# Completing a square for each off-diagonal term: one N–H σ bond and one lone pair of silylamine with its N–H4 bond stretched to 1.80 Å

Silylamine (H₅NSi, SMILES N[SiH3]), with its N–H4 bond stretched from 1.01 to 1.80 Å. We keep 4 electrons in 3 atom-centred combinations of RHF/6-31G* orbitals, and freeze the other 22. They are 1 = p(N→H4), 2 = s(H4), 3 = sp(N).

H = Σ h_pq E_pq + ½ Σ (pq|rs) (E_pq E_rs − δ_qr E_ps), where E_pq = a†_p↑ a_q↑ + a†_p↓ a_q↓. It is defined by these rounded integrals, in units of 10 millihartree, with h_pq = h_qp and (pq|rs) = (qp|rs) = (rs|pq). Any others are zero.
h11 = −199, h22 = −132, h33 = −199, h12 = −8, h13 = −8, h23 = −3
(11|11) = 71, (11|22) = 33, (11|33) = 60, (22|22) = 66, (22|33) = 27, (33|33) = 68
(12|12) = 1, (13|13) = 5
(11|12) = −2, (11|13) = 3, (22|12) = −1, (22|13) = 2, (33|12) = −2, (33|13) = 2

Proved bounds are rounded outwards, the gaps between them come from the printed numbers, and a number after “at most” is rounded up. Means, estimates and other approximate numbers below are rounded one at a time, so a list of them can miss its exact total in the last digit, and one that shows as zero may just be small. The bounds and gains that are used to compare choices come from unrounded coefficients, so a proof with rounded ones can differ from them. Choices that are combined are tuned again together, so their gains do not simply add.

The aim is to bound the lowest energy E with two up and two down electrons from below, by using the Cauchy–Schwarz inequality to trade every term that moves electrons for terms that only count them.

## A trial state

H is small enough to diagonalize numerically, so we use the ground state and its energy to choose a short trial state, allowing up to nine configurations and 30 determinants in all. For an upper bound, mix these configurations, where |↑↓2⟩ means a†_1↑ a†_2↓ a†_3↑ a†_3↓ acting on the vacuum, and so on:
φ1 = |↑↓2⟩ − |↓↑2⟩
φ2 = |202⟩
φ3 = |022⟩
φ4 = |↑2↓⟩ − |↓2↑⟩
φ5 = |2↑↓⟩ − |2↓↑⟩
The determinant |↑↓2⟩ has the energy −199 − 132 − 2·199 + 68 + 33 + 2·60 + 2·27 − 5 = −459. By the Slater–Condon rules, the lower triangle of ⟨φi|H + 459|φj⟩ is
φ1: 2
φ2: −28, 32
φ3: −26, 1, 39
φ4: 6, 0, −4, 94
φ5: 2, −6, 0, 26, 16
Take ψ = 50 φ1 + 30 φ2 + 24 φ3 − 2 φ4 + 3 φ5. Then ⟨ψ|H + 459|ψ⟩ = −89784 and ⟨ψ|ψ⟩ = 6502, so E ≤ −459 − 89784/6502 ≤ −472.80.

## The terms to pay for

Write a1 = a_1↑ and b1 = a_1↓, x1 = a1†a1 and y1 = b1†b1 for their occupations, x1′ = 1 − x1, and so on. Let D be the part of H that is diagonal in these occupations. The ground state can be taken even or odd under reversing all spins. Then a term and its mirror image have the same mean, so we add their coefficients, and we average over each determinant and its mirror image. Measured from −459, D has the values
|↑↓2⟩ 0, |2↑↓⟩ 8, |202⟩ 32, |022⟩ 39, |↑2↓⟩ 42, |220⟩ 64

The amplitude of a single hop can depend on the other occupations. Wherever the hop can act, we can rewrite it by using x + x′ = 1 and the fixed numbers of electrons: the x′ add up to 1 and the y′ add up to 1. We choose the form whose pieces will be cheapest, which usually means factors that are rarely 1 in ψ:
a2†a1: −16 − 4 y1 − 2 y2 − 4 x3 − 4 y3 becomes −26 y1′ − 28 y2′ − 26 y3′
a3†a1: −16 + 6 y1 + 4 x2 + 4 y2 + 4 y3 becomes −4 y1′ − 2 y2′ − 2 y3′
a3†a2: −6 becomes −6 y1′ − 6 y2′ − 6 y3′

The rest of H is then Σ t (X + X†), with these terms.

| term | X | t | 2t ⟨X⟩ in ψ |
| --- | --- | --- | --- |
| 1 | a1†b2†b1a2 | 1 | 0.77 |
| 2 | a1†b3†b1a3 | 5 | 0.01 |
| 3 | a2†b2†b1a1 | 1 | 0.22 |
| 4 | a3†b3†b1a1 | 5 | 0.00 |
| 5 | y1′a2†a1 | −26 | −9.60 |
| 6 | y2′a2†a1 | −28 | −12.92 |
| 7 | y3′a2†a1 | −26 | −0.05 |
| 8 | y1′a3†a1 | −4 | 0.06 |
| 9 | y2′a3†a1 | −2 | 0.09 |
| 10 | y3′a3†a1 | −2 | 0.00 |
| 11 | y1′a3†a2 | −6 | −0.18 |
| 12 | y2′a3†a2 | −6 | −0.17 |
| 13 | y3′a3†a2 | −6 | 0.00 |

## Choosing how to factor each term

If X = ±A†B, and α and β are positive with αβ ≥ t², then
α A†A + β B†B + t (X + X†) = (αA ± tB)†(αA ± tB)/α + (β − t²/α) B†B ≥ 0.
So the term can be traded for −α A†A − β B†B, which is diagonal. In a state where these two have the means p and q, the best ratio is α/β = q/p, and the trade costs 2|t| √(pq). We want the factoring with the smallest pq, among those with at most two fermion operators in each factor. To estimate p and q, use ψ, adding 0.001 to the probability of every determinant, without normalizing again, so that none is free.

Term 4, a3†b3†b1a1:
(b3a3)†(b1a1): ⟨x3y3⟩ ≈ 1.000 and ⟨x1y1⟩ ≈ 0.145, which costs about 3.81
−(b1†a3)†(b3†a1): ⟨x3y1′⟩ ≈ 0.4751 and ⟨x1y3′⟩ ≈ 0.0034, which costs about 0.40
(a1†a3)†(b3†b1): ⟨x1′x3⟩ ≈ 0.477 and ⟨y1y3′⟩ ≈ 0.005, which costs about 0.49
(b1†b3)†(a3†a1): ⟨y1′y3⟩ ≈ 0.477 and ⟨x1x3′⟩ ≈ 0.005, which costs about 0.49
−(a1†b3)†(a3†b1): ⟨x1′y3⟩ ≈ 0.4751 and ⟨x3′y1⟩ ≈ 0.0034, which costs about 0.40
(a1†b1†)†(a3†b3†): ⟨x1′y1′⟩ ≈ 0.090 and ⟨x3′y3′⟩ ≈ 0.001, which costs about 0.09
Take (a1†b1†)†(a3†b3†).

Term 5, y1′a2†a1:
(b1†a2)†(b1†a1): ⟨x2y1′⟩ ≈ 0.0912 and ⟨x1y1′⟩ ≈ 0.3871, which costs about 9.77
−(a1†b1†)†(a2†b1†): ⟨x1′y1′⟩ ≈ 0.0896 and ⟨x2′y1′⟩ ≈ 0.3855, which costs about 9.66
(y1′)†(a2†a1): ⟨y1′⟩ ≈ 0.477 and ⟨x1x2′⟩ ≈ 0.527, which costs about 26.07
(a1†a2)†(y1′): ⟨x1′x2⟩ ≈ 0.4767 and ⟨y1′⟩ ≈ 0.4767, which costs about 24.79
Take −(a1†b1†)†(a2†b1†).

Term 6, y2′a2†a1:
(b2†a2)†(b2†a1): ⟨x2y2′⟩ ≈ 0.3879 and ⟨x1y2′⟩ ≈ 0.1418, which costs about 13.13
−(a1†b2†)†(a2†b2†): ⟨x1′y2′⟩ ≈ 0.3855 and ⟨x2′y2′⟩ ≈ 0.1394, which costs about 12.98
(y2′)†(a2†a1): ⟨y2′⟩ ≈ 0.5273 and ⟨x1x2′⟩ ≈ 0.5273, which costs about 29.53
(a1†a2)†(y2′): ⟨x1′x2⟩ ≈ 0.477 and ⟨y2′⟩ ≈ 0.527, which costs about 28.08
Take −(a1†b2†)†(a2†b2†).

Term 7, y3′a2†a1:
(b3†a2)†(b3†a1): ⟨x2y3′⟩ ≈ 0.0026 and ⟨x1y3′⟩ ≈ 0.0034, which costs about 0.15
−(a1†b3†)†(a2†b3†): ⟨x1′y3′⟩ ≈ 0.002 and ⟨x2′y3′⟩ ≈ 0.002, which costs about 0.10
(y3′)†(a2†a1): ⟨y3′⟩ ≈ 0.005 and ⟨x1x2′⟩ ≈ 0.527, which costs about 2.67
(a1†a2)†(y3′): ⟨x1′x2⟩ ≈ 0.477 and ⟨y3′⟩ ≈ 0.005, which costs about 2.54
Take −(a1†b3†)†(a2†b3†).

Term 12, y2′a3†a2:
(b2†a3)†(b2†a2): ⟨x3y2′⟩ ≈ 0.5249 and ⟨x2y2′⟩ ≈ 0.3879, which costs about 5.41
−(a2†b2†)†(a3†b2†): ⟨x2′y2′⟩ ≈ 0.1394 and ⟨x3′y2′⟩ ≈ 0.0024, which costs about 0.22
(y2′)†(a3†a2): ⟨y2′⟩ ≈ 0.527 and ⟨x2x3′⟩ ≈ 0.005, which costs about 0.62
(a2†a3)†(y2′): ⟨x2′x3⟩ ≈ 0.5273 and ⟨y2′⟩ ≈ 0.5273, which costs about 6.33
Take −(a2†b2†)†(a3†b2†).

## Balancing the squares

Factor the other terms by the same rule. The bound will be the lowest value of what is left of D, so no determinant may be lowered too far. Each proof is tuned with a small margin for rounding and a slight preference for small α and β, which can lower its bound a little. With the ratios that suit ψ, |↑2↓⟩ would be left at about −40.8. Shifting the ratios numerically, to make the lowest value as high as possible, gives these.

| term | t | X | α A†A | β B†B | slack in ψ |
| --- | --- | --- | --- | --- | --- |
| 1 | 1 | (a2†b1†)†(a1†b2†) | x2′y1′ | x1′y2′ | 1.54 |
| 2 | 5 | (a3†b1†)†(a1†b3†) | 5 x3′y1′ | 5 x1′y3′ | 0.01 |
| 3 | 1 | (a1†b1†)†(a2†b2†) | 1.23 x1′y1′ | 0.82 x2′y2′ | 0.44 |
| 4 | 5 | (a1†b1†)†(a3†b3†) | 0.5 x1′y1′ | 51 x3′y3′ | 0.04 |
| 5 | −26 | −(a1†b1†)†(a2†b1†) | 52.7 x1′y1′ | 12.83 x2′y1′ | 0.00 |
| 6 | −28 | −(a1†b2†)†(a2†b2†) | 17.16 x1′y2′ | 45.7 x2′y2′ | 0.00 |
| 7 | −26 | −(a1†b3†)†(a2†b3†) | 39.9 x1′y3′ | 16.95 x2′y3′ | 0.00 |
| 8 | −4 | −(a1†b1†)†(a3†b1†) | 0.99 x1′y1′ | 16.3 x3′y1′ | 0.16 |
| 9 | −2 | −(a1†b2†)†(a3†b2†) | 0.4 x1′y2′ | 10 x3′y2′ | 0.26 |
| 10 | −2 | −(a1†b3†)†(a3†b3†) | 0.8 x1′y3′ | 5 x3′y3′ | 0.00 |
| 11 | −6 | −(a2†b1†)†(a3†b1†) | 0.74 x2′y1′ | 49 x3′y1′ | 0.13 |
| 12 | −6 | −(a2†b2†)†(a3†b2†) | 1.83 x2′y2′ | 19.7 x3′y2′ | 0.11 |
| 13 | −6 | −(a2†b3†)†(a3†b3†) | 1.54 x2′y3′ | 23.4 x3′y3′ | 0.00 |

What is left of D is
|↑↓2⟩ −16.565, |2↑↓⟩ −16.095, |202⟩ −16.35, |022⟩ −16.42, |↑2↓⟩ −16, |220⟩ −15.4
Its lowest value gives E ≥ −459 − 16.565 = −475.565. That is at most 2.77 below the upper bound. The slacks in the table account for 2.69, and determinants that are left above the lowest for 0.04. Rounding accounts for the remaining 0.04.

## Looking for better squares

No ratios can do much better with these squares, because they can't rule out a mixture of determinants with about these probabilities, each including its mirror image, in which the terms lower the energy by as much as the squares allow:
|↑↓2⟩ 0.737, |2↑↓⟩ 0.025, |202⟩ 0.137, |022⟩ 0.089, |↑2↓⟩ 0.011, |220⟩ 0.00083
These are rounded, and any under 0.000001 are left out, so they may not add up to exactly 1.

A new square can help only if it rules that mixture out.
- Another factoring can help only if its pq is smaller for the mixture.
- Putting 1 = a†a + aa† between A† and B, for any spin orbital, gives factors with one more fermion operator, which lower fewer determinants.
- A square of two products lets its term lower the energy, whatever its sign in ψ. If the term doesn't really lower the energy, add a third product that cancels the other two on ψ. Its cross terms change other terms' coefficients.

For each term, we scan all the other factorings, and all the ways to insert 1 just once in its present factoring, to find which cost least for the mixture. We also scan the terms' factors for a third product that cancels well. The candidates are the most promising few of each kind, judged by their costs and by the terms' signs in ψ.

With the best unrounded ratios, the squares so far give about −475.49. Here are the candidates that the scan picks, with costs from the unrounded probabilities, and each with the rise from that when all the ratios are balanced again (computed, not proved).
1. Factor some of term 1 as −(b1†a1)†(b2†a2). Its cost for the mixture goes from 0.74 to 0.75. Rise: 0.00.
2. Factor some of term 3 as −(b1†a2)†(b2†a1). Its cost for the mixture goes from 0.22 to 0.24. Rise: 0.00.
3. Square a1†b1† + a2†b1† − 0.52 a1†b2† for term 5. That term's full cost for the mixture is 9.43, and it contributes −9.60 in ψ. Rise: 0.00.
4. Square a1†b2† + a2†b2† + 0.83 a1†b1† for term 6. That term's full cost for the mixture is 12.59, and it contributes −12.92 in ψ. Rise: 0.43.
5. Square a1†b2† + a3†b2† + 1.8 a2†b2† for term 9. That term's full cost for the mixture is 0.27, and it contributes 0.09 in ψ. Rise: 0.41.
We add them in turn, largest rise first, and keep up to four that each gain more than 0.03 plus 6% of the gap to the upper bound, both alone and on top of those already kept. If together they close less than 15% of that gap, we keep none.
Take candidates 4 and 5, for a bound of about −474.64.

We scan again, and try five candidates, but none adds enough to keep. The best would raise the bound by about 0.23 (computed, not proved).

## The improved proof

With |A|² = A†A, subtract
10.1|a1†b2† + a2†b2† + 0.83 a1†b1†|², which takes 10.1 x1′y2′ + 10.1 x2′y2′ + 6.95789 x1′y1′ from D
2|a1†b2† + a3†b2† + 1.8 a2†b2†|², which takes 2 x1′y2′ + 2 x3′y2′ + 6.48 x2′y2′ from D
That leaves t = −7.383 for term 3, t = −17.617 for term 5, t = −14.3 for term 6, t = 0 for term 9 and t = −2.4 for term 12.

| term | t | X | α A†A | β B†B | slack in ψ |
| --- | --- | --- | --- | --- | --- |
| 1 | 1 | (a2†b1†)†(a1†b2†) | x2′y1′ | x1′y2′ | 1.54 |
| 2 | 5 | (a3†b1†)†(a1†b3†) | 5 x3′y1′ | 5 x1′y3′ | 0.01 |
| 3 | −7.383 | (a1†b1†)†(a2†b2†) | 9.07 x1′y1′ | 6.01 x2′y2′ | 0.00 |
| 4 | 5 | (a1†b1†)†(a3†b3†) | 0.42 x1′y1′ | 60 x3′y3′ | 0.04 |
| 5 | −17.617 | −(a1†b1†)†(a2†b1†) | 37.2 x1′y1′ | 8.35 x2′y1′ | 0.00 |
| 6 | −14.3 | −(a1†b2†)†(a2†b2†) | 8.32 x1′y2′ | 24.6 x2′y2′ | 0.01 |
| 7 | −26 | −(a1†b3†)†(a2†b3†) | 24.41 x1′y3′ | 27.7 x2′y3′ | 0.01 |
| 8 | −4 | −(a1†b1†)†(a3†b1†) | 0.84 x1′y1′ | 19.1 x3′y1′ | 0.15 |
| 10 | −2 | −(a1†b3†)†(a3†b3†) | 0.8 x1′y3′ | 5 x3′y3′ | 0.00 |
| 11 | −6 | −(a2†b1†)†(a3†b1†) | 0.6 x2′y1′ | 60 x3′y1′ | 0.08 |
| 12 | −2.4 | −(a2†b2†)†(a3†b2†) | 0.39 x2′y2′ | 15 x3′y2′ | 0.01 |
| 13 | −6 | −(a2†b3†)†(a3†b3†) | 2.56 x2′y3′ | 14.1 x3′y3′ | 0.00 |

What is left of D is
|↑↓2⟩ −15.685, |2↑↓⟩ −15.63, |202⟩ −15.58, |022⟩ −15.48789, |↑2↓⟩ −15.155, |220⟩ −15.1
Its lowest value gives E ≥ −459 − 15.685 = −474.685. That is at most 1.89 below the upper bound. The slacks in the table account for 1.85, the squares of three products for 0.00, and determinants that are left above the lowest for 0.03. Rounding accounts for the remaining 0.01.

## Result

So, rounding outwards, −474.69 ≤ E ≤ −472.80 is proved for this Hamiltonian. The window is 1.89 wide (about 19 millihartree), against the 13.8 by which the upper bound lies below the lowest determinant. Diagonalizing in floating point gives E ≈ −472.83, which isn't part of the proof.

# The same method for 4 electrons in 4 orbitals of the molecule B1=CCS1

The molecule C₂H₃BS (SMILES B1=CCS1, with its heavy atoms numbered from the left). Its heavy atoms lie in the xy plane. Bond lengths in Å: B–C2 1.38. We keep 4 electrons in 4 localized RHF/6-31G orbitals, and freeze the other 32. Filled in the mean field: 1 = pz(S), 2 = πz(B–C2). Empty: 3 = p(B), 4 = πz*(B–C2). Only the repulsion integrals that round to at least 30 millihartree in size are kept, and the mean field of the others is included in h.

H = Σ h_pq E_pq + ½ Σ (pq|rs) (E_pq E_rs − δ_qr E_ps), where E_pq = a†_p↑ a_q↑ + a†_p↓ a_q↓. It is defined by these rounded integrals, in units of 10 millihartree, with h_pq = h_qp and (pq|rs) = (qp|rs) = (rs|pq). Any others are zero.
h11 = −129, h22 = −123, h33 = −97, h44 = −96, h12 = −6, h14 = −3, h24 = −2
(11|11) = 46, (11|22) = 22, (11|33) = 26, (11|44) = 25, (22|22) = 44, (22|33) = 35, (22|44) = 41, (33|33) = 49, (33|44) = 39, (44|44) = 43
(24|24) = 12
(11|14) = −5, (11|24) = 3, (22|14) = 4, (22|24) = −5, (33|14) = 3, (33|24) = 7, (44|14) = 4

The aim is to bound the lowest energy E with two up and two down electrons from below, by using the Cauchy–Schwarz inequality to trade every term that moves electrons for terms that only count them.

## A trial state

H is small enough to diagonalize numerically, so we use the ground state and its energy to choose a short trial state, allowing up to nine configurations and 30 determinants in all. For an upper bound, mix these configurations, where |2↑0↓⟩ means a†_1↑ a†_1↓ a†_2↑ a†_4↓ acting on the vacuum, and so on:
φ1 = |2200⟩
φ2 = |2002⟩
φ3 = |2↑0↓⟩ − |2↓0↑⟩
The determinant |2200⟩ has the energy −2·129 − 2·123 + 46 + 44 + 4·22 = −326. By the Slater–Condon rules, the lower triangle of ⟨φi|H + 326|φj⟩ is
φ1: 0
φ2: 12, 65
φ3: −2, 8, 84
Take ψ = 50 φ1 − 9 φ2 + 2 φ3. Then ⟨ψ|H + 326|ψ⟩ = −5887 and ⟨ψ|ψ⟩ = 2589, so E ≤ −326 − 5887/2589 ≤ −328.27.

## The terms to pay for

The ground state can be taken even or odd under reversing all spins. Then a term and its mirror image have the same mean, so we add their coefficients, and we average over each determinant and its mirror image. Measured from −326, D has the values
|2200⟩ 0, |2↑↓0⟩ 25, |2↑0↓⟩ 30, |↑2↓0⟩ 38, |↑20↓⟩ 38, |↑↓↑↓⟩ 57, |20↑↓⟩ 62, |2002⟩ 65, |↑↓02⟩ 67, |↑↓↓↑⟩ 69, |↑↑↓↓⟩ 69, |2020⟩ 73, |↑↓20⟩ 73, |↑0↓2⟩ 105, |02↑↓⟩ 110, |↑02↓⟩ 111, |0202⟩ 115, |0220⟩ 119, |0↑↓2⟩ 140, |0↑2↓⟩ 151, |0022⟩ 188

The amplitude of a single hop can depend on the other occupations. Wherever the hop can act, we can rewrite it by using x + x′ = 1 and the fixed numbers of electrons: the x add up to 2 and the y add up to 2. We choose the form whose pieces will be cheapest, which usually means factors that are rarely 1 in ψ:
a2†a1: −12 becomes −12 x3′ − 12 x3
a4†a1: −6 − 10 y1 + 8 x2 + 8 y2 + 6 x3 + 6 y3 + 8 y4 becomes 18 y1′ − 2 x2′ − 2 y3
a4†a2: −4 + 6 x1 + 6 y1 − 10 y2 + 14 x3 + 14 y3 becomes 8 x1′ − 6 y1′ + 8 y2′ − 2 y2 + 14 y3

The rest of H is then Σ t (X + X†), with these terms.

| term | X | t | 2t ⟨X⟩ in ψ |
| --- | --- | --- | --- |
| 1 | a2†b4†b2a4 | 12 | 0.04 |
| 2 | a4†b4†b2a2 | 12 | −4.17 |
| 3 | x3a2†a1 | −12 | 0.00 |
| 4 | x3′a2†a1 | −12 | 0.00 |
| 5 | y1′a4†a1 | 18 | 0.00 |
| 6 | x2′a4†a1 | −2 | 0.00 |
| 7 | y3a4†a1 | −2 | 0.00 |
| 8 | x1′a4†a2 | 8 | 0.00 |
| 9 | y1′a4†a2 | −6 | 0.00 |
| 10 | y2a4†a2 | −2 | −0.15 |
| 11 | y2′a4†a2 | 8 | −0.11 |
| 12 | y3a4†a2 | 14 | 0.00 |

## Choosing how to factor each term

Term 1, a2†b4†b2a4:
(b4a2)†(b2a4): ⟨x2y4⟩ ≈ 0.0105 and ⟨x4y2⟩ ≈ 0.0105, which costs about 0.25
−(b2†a2)†(b4†a4): ⟨x2y2′⟩ ≈ 0.0105 and ⟨x4y4′⟩ ≈ 0.0105, which costs about 0.25
(a4†a2)†(b4†b2): ⟨x2x4′⟩ ≈ 0.979 and ⟨y2y4′⟩ ≈ 0.979, which costs about 23.50
(b2†b4)†(a2†a4): ⟨y2′y4⟩ ≈ 0.045 and ⟨x2′x4⟩ ≈ 0.045, which costs about 1.08
−(a4†b4)†(a2†b2): ⟨x4′y4⟩ ≈ 0.0105 and ⟨x2′y2⟩ ≈ 0.0105, which costs about 0.25
(a4†b2†)†(a2†b4†): ⟨x4′y2′⟩ ≈ 0.0105 and ⟨x2′y4′⟩ ≈ 0.0105, which costs about 0.25
Take (b4a2)†(b2a4).

Term 2, a4†b4†b2a2:
(b4a4)†(b2a2): ⟨x4y4⟩ ≈ 0.0403 and ⟨x2y2⟩ ≈ 0.9746, which costs about 4.76
−(b2†a4)†(b4†a2): ⟨x4y2′⟩ ≈ 0.0403 and ⟨x2y4′⟩ ≈ 0.9746, which costs about 4.76
(a2†a4)†(b4†b2): ⟨x2′x4⟩ ≈ 0.0448 and ⟨y2y4′⟩ ≈ 0.9792, which costs about 5.03
(b2†b4)†(a4†a2): ⟨y2′y4⟩ ≈ 0.0448 and ⟨x2x4′⟩ ≈ 0.9792, which costs about 5.03
−(a2†b4)†(a4†b2): ⟨x2′y4⟩ ≈ 0.0403 and ⟨x4′y2⟩ ≈ 0.9746, which costs about 4.76
(a2†b2†)†(a4†b4†): ⟨x2′y2′⟩ ≈ 0.0403 and ⟨x4′y4′⟩ ≈ 0.9746, which costs about 4.76
Take (b4a4)†(b2a2).

Term 5, y1′a4†a1:
(b1†a4)†(b1†a1): ⟨x4y1′⟩ ≈ 0.009 and ⟨x1y1′⟩ ≈ 0.009, which costs about 0.32
−(a1†b1†)†(a4†b1†): ⟨x1′y1′⟩ ≈ 0.009 and ⟨x4′y1′⟩ ≈ 0.009, which costs about 0.32
(y1′)†(a4†a1): ⟨y1′⟩ ≈ 0.018 and ⟨x1x4′⟩ ≈ 0.979, which costs about 4.78
(a1†a4)†(y1′): ⟨x1′x4⟩ ≈ 0.012 and ⟨y1′⟩ ≈ 0.018, which costs about 0.53
Take (b1†a4)†(b1†a1).

Term 10, y2a4†a2:
(b2a4)†(b2a2): ⟨x4y2⟩ ≈ 0.011 and ⟨x2y2⟩ ≈ 0.975, which costs about 0.41
−(a2†b2)†(a4†b2): ⟨x2′y2⟩ ≈ 0.011 and ⟨x4′y2⟩ ≈ 0.975, which costs about 0.41
(y2)†(a4†a2): ⟨y2⟩ ≈ 0.985 and ⟨x2x4′⟩ ≈ 0.979, which costs about 3.93
(a2†a4)†(y2): ⟨x2′x4⟩ ≈ 0.045 and ⟨y2⟩ ≈ 0.985, which costs about 0.84
Take (b2a4)†(b2a2).

## Balancing the squares

Factor the other terms by the same rule. With the ratios that suit ψ, |↑↓02⟩ would be left at about −62.1. Shifting the ratios numerically, to make the lowest value as high as possible, gives these.

| term | t | X | α A†A | β B†B | slack in ψ |
| --- | --- | --- | --- | --- | --- |
| 1 | 12 | (b4a2)†(b2a4) | 12 x2y4 | 12 x4y2 | 0.07 |
| 2 | 12 | (b4a4)†(b2a2) | 21 x4y4 | 6.86 x2y2 | 3.11 |
| 3 | −12 | (a3a2)†(a3a1) | 12 x2x3 | 12 x1x3 | 0.00 |
| 4 | −12 | −(a1†a3†)†(a2†a3†) | 11.43 x1′x3′ | 12.6 x2′x3′ | 0.41 |
| 5 | 18 | (b1†a4)†(b1†a1) | 18.9 x4y1′ | 17.15 x1y1′ | 0.00 |
| 6 | −2 | (a1†a2†)†(a2†a4†) | 2 x1′x2′ | 2 x2′x4′ | 0.00 |
| 7 | −2 | (b3a4)†(b3a1) | 2 x4y3 | 2 x1y3 | 0.00 |
| 8 | 8 | −(a1†a2†)†(a1†a4†) | 8 x1′x2′ | 8 x1′x4′ | 0.00 |
| 9 | −6 | (b1†a4)†(b1†a2) | 1.96 x4y1′ | 18.4 x2y1′ | 0.00 |
| 10 | −2 | (b2a4)†(b2a2) | 4.73 x4y2 | 0.85 x2y2 | 0.67 |
| 11 | 8 | (b2†a4)†(b2†a2) | 8 x4y2′ | 8 x2y2′ | 0.15 |
| 12 | 14 | (b3a4)†(b3a2) | 14 x4y3 | 14 x2y3 | 0.00 |

What is left of D is
|2200⟩ −7.71, |2↑↓0⟩ 6, |2↑0↓⟩ 5.335, |↑2↓0⟩ −5.485, |↑20↓⟩ −7.565, |↑↓↑↓⟩ 12.71, |20↑↓⟩ 35.7, |2002⟩ 23.4, |↑↓02⟩ −7.385, |↑↓↓↑⟩ 6.33, |↑↑↓↓⟩ 19.86, |2020⟩ 57, |↑↓20⟩ 35.425, |↑0↓2⟩ 36.695, |02↑↓⟩ 28.38, |↑02↓⟩ 77.425, |0202⟩ 6.87, |0220⟩ 58.89, |0↑↓2⟩ 40.86, |0↑2↓⟩ 83.005, |0022⟩ 112.14
Its lowest value gives E ≥ −326 − 7.71 = −333.71. That is at most 5.44 below the upper bound. The slacks in the table account for 4.41, and determinants that are left above the lowest for 1.01. Rounding accounts for the remaining 0.02.

## Looking for better squares

No ratios can do much better with these squares, because they can't rule out a mixture of determinants with about these probabilities, each including its mirror image, in which the terms lower the energy by as much as the squares allow:
|2200⟩ 0.733, |↑20↓⟩ 0.025, |↑↓02⟩ 0.242
These are rounded, and any under 0.000001 are left out, so they may not add up to exactly 1.

With the best unrounded ratios, the squares so far give about −333.62. Here are the candidates that the scan picks, with costs from the unrounded probabilities, and each with the rise from that when all the ratios are balanced again (computed, not proved).
1. Square b4a2 + b2a4 − 0.08 b2a2 for term 1. That term's full cost for the mixture is 3.20, and it contributes 0.04 in ψ. Rise: 1.13.
2. Factor some of term 2 as (a2†b2†)†(a4†b4†). Its cost for the mixture goes from 10.28 to 0.00. Rise: 4.80.
3. Insert x2 + x2′ in term 2, for −(a2†b4a4)†(x2b2). Its cost for the mixture goes from 10.28 to 7.27. Rise: 2.88.
4. Insert y1 + y1′ in term 4, for −(a1†a3†b1)†(a2†a3†b1) − (a1†a3†b1†)†(a2†a3†b1†). Its cost for the mixture goes from 3.05 to 0.00. Rise: 1.42.
5. Factor some of term 5 as −(a1†b1†)†(a4†b1†). Its cost for the mixture goes from 4.58 to 0.00. Rise: 2.95.
6. Insert x1 + x1′ in term 5, for −(a1†b1†a4)†(x1b1†). Its cost for the mixture goes from 4.58 to 0.00. Rise: 2.20.
7. Square b2†a4 + b2†a2 − 0.14 b4†a2 for term 11. That term's full cost for the mixture is 1.94, and it contributes −0.11 in ψ. Rise: 0.12.
Take candidate 2, for a bound of about −328.82.

What can't be ruled out now is a mixture of determinants with about these probabilities, each including its mirror image, in which the terms lower the energy by as much as the squares allow:
|2200⟩ 0.919, |↑2↓0⟩ 0.0067, |↑20↓⟩ 0.0083, |20↑↓⟩ 0.024, |2002⟩ 0.018, |↑↓02⟩ 0.024, |↑0↓2⟩ 0.00078
These are rounded, and any under 0.000001 are left out, so they may not add up to exactly 1.

With the best unrounded ratios, the squares so far give about −328.82. Here are the candidates that the scan picks, with costs from the unrounded probabilities, and each with the rise from that when all the ratios are balanced again (computed, not proved).
1. Factor some of term 1 as (a4†b2†)†(a2†b4†). Its cost for the mixture goes from 0.38 to 0.29. Rise: 0.01.
2. Square b4a2 + b2a4 − 0.08 b2a2 for term 1. That term's full cost for the mixture is 0.38, and it contributes 0.04 in ψ. Rise: 0.31.
3. Insert x4 + x4′ in term 2, for (a2†b2†a4)†(x4′b4†). Its cost for the mixture goes from 4.75 to 4.02. Rise: 0.11.
4. Factor some of term 5 as −(a1†b1†)†(a4†b1†). Its cost for the mixture goes from 0.56 to 0.00. Rise: 0.13.
5. Insert x1 + x1′ in term 5, for −(a1†b1†a4)†(x1b1†). Its cost for the mixture goes from 0.56 to 0.00. Rise: 0.13.
6. Insert x4 + x4′ in term 11, for −(x4b2†)†(a4†b2†a2). Its cost for the mixture goes from 0.36 to 0.00. Rise: 0.09.
7. Square b2†a4 + b2†a2 − 0.14 b4†a2 for term 11. That term's full cost for the mixture is 0.36, and it contributes −0.11 in ψ. Rise: 0.00.
Take candidates 2 and 4, for a bound of about −328.41.

We allow only two rounds, so we stop here.

## The improved proof

With |A|² = A†A, subtract
12|b4a2 + b2a4 − 0.08 b2a2|², which takes 12 x2y4 + 12 x4y2 + 0.0768 x2y2 from D
That leaves t = 0 for term 1 and t = −0.08 for term 10.

| term | t | X | α A†A | β B†B | slack in ψ |
| --- | --- | --- | --- | --- | --- |
| 2 | 2.3 | (b4a4)†(b2a2) | 11 x4y4 | 0.49 x2y2 | 0.02 |
| 2 | 9.7 | (a2†b2†)†(a4†b4†) | 49.6 x2′y2′ | 1.9 x4′y4′ | 0.01 |
| 3 | −12 | (a3a2)†(a3a1) | 40.6 x2x3 | 3.55 x1x3 | 0.00 |
| 4 | −12 | −(a1†a3†)†(a2†a3†) | 38.3 x1′x3′ | 3.76 x2′x3′ | 0.12 |
| 5 | 0.9 | (b1†a4)†(b1†a1) | 1.3 x4y1′ | 0.63 x1y1′ | 0.00 |
| 5 | 17.1 | −(a1†b1†)†(a4†b1†) | 26.3 x1′y1′ | 11.12 x4′y1′ | 0.00 |
| 6 | −2 | (a1†a2†)†(a2†a4†) | 10 x1′x2′ | 0.4 x2′x4′ | 0.00 |
| 7 | −2 | (b3a4)†(b3a1) | 2.04 x4y3 | 1.97 x1y3 | 0.00 |
| 8 | 8 | −(a1†a2†)†(a1†a4†) | 12.9 x1′x2′ | 4.97 x1′x4′ | 0.00 |
| 9 | −6 | (b1†a4)†(b1†a2) | 9.07 x4y1′ | 3.97 x2y1′ | 0.00 |
| 10 | −0.08 | (b2a4)†(b2a2) | 1.5 x4y2 | 0.01 x2y2 | 0.01 |
| 11 | 8 | (b2†a4)†(b2†a2) | 1.98 x4y2′ | 32.4 x2y2′ | 0.00 |
| 12 | 14 | (b3a4)†(b3a2) | 15.5 x4y3 | 12.65 x2y3 | 0.00 |

What is left of D is
|2200⟩ −2.4768, |2↑↓0⟩ −2.385, |2↑0↓⟩ −0.83, |↑2↓0⟩ −2.4318, |↑20↓⟩ −2.3368, |↑↓↑↓⟩ −2.285, |20↑↓⟩ −2.2, |2002⟩ −1.34, |↑↓02⟩ −0.47, |↑↓↓↑⟩ 0.13, |↑↑↓↓⟩ 13.43, |2020⟩ 15.58, |↑↓20⟩ 16.955, |↑0↓2⟩ 13.835, |02↑↓⟩ −1.3718, |↑02↓⟩ 31.355, |0202⟩ −1.0168, |0220⟩ 16.9132, |0↑↓2⟩ 14.71, |0↑2↓⟩ 33.69, |0022⟩ 48.31
Its lowest value gives E ≥ −326 − 2.4768 = −328.4768. That is at most 0.21 below the upper bound. The slacks in the table account for 0.16, the squares of three products for 0.00, and determinants that are left above the lowest for 0.04. Rounding accounts for the remaining 0.01.

## Result

So, rounding outwards, −328.48 ≤ E ≤ −328.27 is proved for this Hamiltonian. The window is 0.21 wide (about 2.1 millihartree), against the 2.27 by which the upper bound lies below the lowest determinant. Diagonalizing in floating point gives E ≈ −328.31, which isn't part of the proof.